Single positivity conditions for spinless fermions on a triangle with a tail

The c are fermion operators, and n = c†c. There are N particles. Enclose the lowest eigenvalue E₀ of
  (a) H = 6n₁n₂ + 6n₁n₃ + 6n₂n₃ + 6n₃n₄ + (c†₁c₂ + c†₁c₃ + c†₂c₃ + c†₃c₄ + h.c.); N = 2
  (b) H = 2n₁n₂ + 2n₁n₃ + 2n₂n₃ + 2n₃n₄ − (c†₁c₂ + c†₁c₃ + c†₂c₃ − c†₃c₄ + h.c.); N = 2

Bounds are rounded outwards (lower ones down, upper ones up). Percentages come from the rounded numbers as printed.

(a) H is unchanged by complex conjugation and the site permutation (1 2). Average the ground state over the group that these generate, and write ≃ between operators that then have equal means. Then H ≃ 2c†₁c₂ + 4c†₁c₃ + 2c†₃c₄ + 6n₁n₂ + 12n₁n₃ + 6n₃n₄. The aim is to write this as a constant plus positive multiples of operators P with ⟨P⟩ ≥ 0. Below, |A|² is A†A. The standard conditions D, Q and G are A†A for A made of cc, c†c† and c†c, while T1 and T2 are A†A + AA† for ccc and c†cc.

With inequalities on single sites and bonds, the operators are
  P₁ = n₁n₂ (D)
  P₂ = (1 − n₁)(1 − n₂) = 1 − n₁ − n₂ + n₁n₂ ≃ 1 − 2n₁ + n₁n₂ (Q)
  P₃ = |n₁(1 − n₂) + c†₁c₂|² = n₁ + n₂ − 2n₁n₂ + (c†₁c₂ + h.c.) ≃ 2n₁ + 2c†₁c₂ − 2n₁n₂
  P₄ = n₁n₃ (D)
  P₅ = (1 − n₁)(1 − n₃) = 1 − n₁ − n₃ + n₁n₃ (Q)
  P₆ = |n₁(1 − n₃) + c†₁c₃|² = n₁ + n₃ − 2n₁n₃ + (c†₁c₃ + h.c.) ≃ n₁ + n₃ + 2c†₁c₃ − 2n₁n₃
  P₇ = n₃n₄ (D)
  P₈ = (1 − n₃)(1 − n₄) = 1 − n₃ − n₄ + n₃n₄ (Q)
  P₉ = |n₃(1 − n₄) + c†₃c₄|² = n₃ + n₄ − 2n₃n₄ + (c†₃c₄ + h.c.) ≃ n₃ + n₄ + 2c†₃c₄ − 2n₃n₄
Then H ≃ 7P₁ + P₂ + P₃ + 14P₄ + 2P₅ + 2P₆ + 7P₇ + P₈ + P₉ − 4, so E₀ ≥ −4.

Allowing triangles too, the new operators are
  P₁₀ = Σn − 2 ≃ −2 + 2n₁ + n₃ + n₄ (mean 0)
  P₁₁ = |5n₃(1 − n₄) + c†₃c₄|² = 25n₃ + n₄ − 26n₃n₄ + (5c†₃c₄ + h.c.) ≃ 25n₃ + n₄ + 10c†₃c₄ − 26n₃n₄
  P₁₂ = |c₁ + c₂ + c₃|² = n₁ + n₂ + n₃ + (c†₁c₂ + c†₁c₃ + c†₂c₃ + h.c.) ≃ 2n₁ + n₃ + 2c†₁c₂ + 4c†₁c₃
  P₁₃ = n₁n₂n₃ + (1 − n₁)(1 − n₂)(1 − n₃) = 1 − n₁ − n₂ − n₃ + n₁n₂ + n₁n₃ + n₂n₃ ≃ 1 − 2n₁ − n₃ + n₁n₂ + 2n₁n₃ (T1)
Then 5H ≃ P₁ + 2P₄ + 31P₇ + 25P₈ + 24P₁₀ + P₁₁ + 5P₁₂ + 29P₁₃ − 6, so E₀ ≥ −6/5 = −1.2.

For an upper bound, take the state (unnormalized; a ket lists its sites' occupations, and its own creation operators stand in the order of those sites):
  |1010⟩ − 6|1001⟩ − |0110⟩ + 6|0101⟩ on sites 1, 2, 3 and 4, with ⟨c†₁c₂⟩ = −1/2, ⟨c†₁c₃⟩ = ⟨c†₂c₃⟩ = ⟨n₁n₂⟩ = ⟨n₃n₄⟩ = 0, ⟨c†₃c₄⟩ = −6/37, ⟨n₁n₃⟩ = ⟨n₂n₃⟩ = 1/74
This gives 2·(−1/2) + 2·(−6/37) = −49/37 from the hopping and 12·(1/74) = 6/37 from the interaction. So ⟨H⟩ = −43/37 ≤ −1.1621.

Hence −1.2 ≤ E₀ ≤ −1.1621, a gap of 2.9% of the energy that the trial state gains by hopping (1.324). Numerically (uncertified) E₀ ≈ −1.1698, so the lower bound has 80% of the slack.

(b) Average as before. Then H ≃ −2c†₁c₂ − 4c†₁c₃ + 2c†₃c₄ + 2n₁n₂ + 4n₁n₃ + 2n₃n₄.

With inequalities on single sites and bonds, the operators are
  P₁ = n₁n₂ (D)
  P₂ = (1 − n₁)(1 − n₂) = 1 − n₁ − n₂ + n₁n₂ ≃ 1 − 2n₁ + n₁n₂ (Q)
  P₃ = |n₁(1 − n₂) − c†₁c₂|² = n₁ + n₂ − 2n₁n₂ − (c†₁c₂ + h.c.) ≃ 2n₁ − 2c†₁c₂ − 2n₁n₂
  P₄ = n₁n₃ (D)
  P₅ = (1 − n₁)(1 − n₃) = 1 − n₁ − n₃ + n₁n₃ (Q)
  P₆ = |n₁(1 − n₃) − c†₁c₃|² = n₁ + n₃ − 2n₁n₃ − (c†₁c₃ + h.c.) ≃ n₁ + n₃ − 2c†₁c₃ − 2n₁n₃
  P₇ = n₃n₄ (D)
  P₈ = (1 − n₃)(1 − n₄) = 1 − n₃ − n₄ + n₃n₄ (Q)
  P₉ = |n₃(1 − n₄) + c†₃c₄|² = n₃ + n₄ − 2n₃n₄ + (c†₃c₄ + h.c.) ≃ n₃ + n₄ + 2c†₃c₄ − 2n₃n₄
Then H ≃ 3P₁ + P₂ + P₃ + 6P₄ + 2P₅ + 2P₆ + 3P₇ + P₈ + P₉ − 4, so E₀ ≥ −4.

Allowing triangles too, the new operators are
  P₁₀ = Σn − 2 ≃ −2 + 2n₁ + n₃ + n₄ (mean 0)
  P₁₁ = |2n₃(1 − n₄) + c†₃c₄|² = 4n₃ + n₄ − 5n₃n₄ + (2c†₃c₄ + h.c.) ≃ 4n₃ + n₄ + 4c†₃c₄ − 5n₃n₄
  P₁₂ = |c₁ + c₂ − 2c₃|² = n₁ + n₂ + 4n₃ + (c†₁c₂ − 2c†₁c₃ − 2c†₂c₃ + h.c.) ≃ 2n₁ + 4n₃ + 2c†₁c₂ − 8c†₁c₃
  P₁₃ = |2c†₁ + 2c†₂ + c†₃|² = 9 − 4n₁ − 4n₂ − n₃ − (4c†₁c₂ + 2c†₁c₃ + 2c†₂c₃ + h.c.) ≃ 9 − 8n₁ − n₃ − 8c†₁c₂ − 8c†₁c₃
  P₁₄ = n₁n₂n₃ + (1 − n₁)(1 − n₂)(1 − n₃) = 1 − n₁ − n₂ − n₃ + n₁n₂ + n₁n₃ + n₂n₃ ≃ 1 − 2n₁ − n₃ + n₁n₂ + 2n₁n₃ (T1)
Then 10H ≃ 10P₇ + 35P₈ + 30P₁₀ + 5P₁₁ + 2P₁₂ + 3P₁₃ + 20P₁₄ − 22, so E₀ ≥ −11/5 = −2.2.

For an upper bound, take the state:
  2|1010⟩ − 6|1001⟩ + 2|0110⟩ − 6|0101⟩ − 3|0011⟩ on sites 1, 2, 3 and 4, with ⟨c†₁c₂⟩ = 40/89, ⟨c†₁c₃⟩ = ⟨c†₂c₃⟩ = 18/89, ⟨c†₃c₄⟩ = −24/89, ⟨n₁n₂⟩ = 0, ⟨n₁n₃⟩ = ⟨n₂n₃⟩ = 4/89, ⟨n₃n₄⟩ = 9/89
This gives −2·(40/89) − 4·(18/89) + 2·(−24/89) = −200/89 from the hopping and 4·(4/89) + 2·(9/89) = 34/89 from the interaction. So ⟨H⟩ = −166/89 ≤ −1.8651.

Hence −2.2 ≤ E₀ ≤ −1.8651, a gap of 15% of the energy that the trial state gains by hopping (2.247). Numerically E₀ ≈ −1.8662, so the lower bound has over 99% of the slack.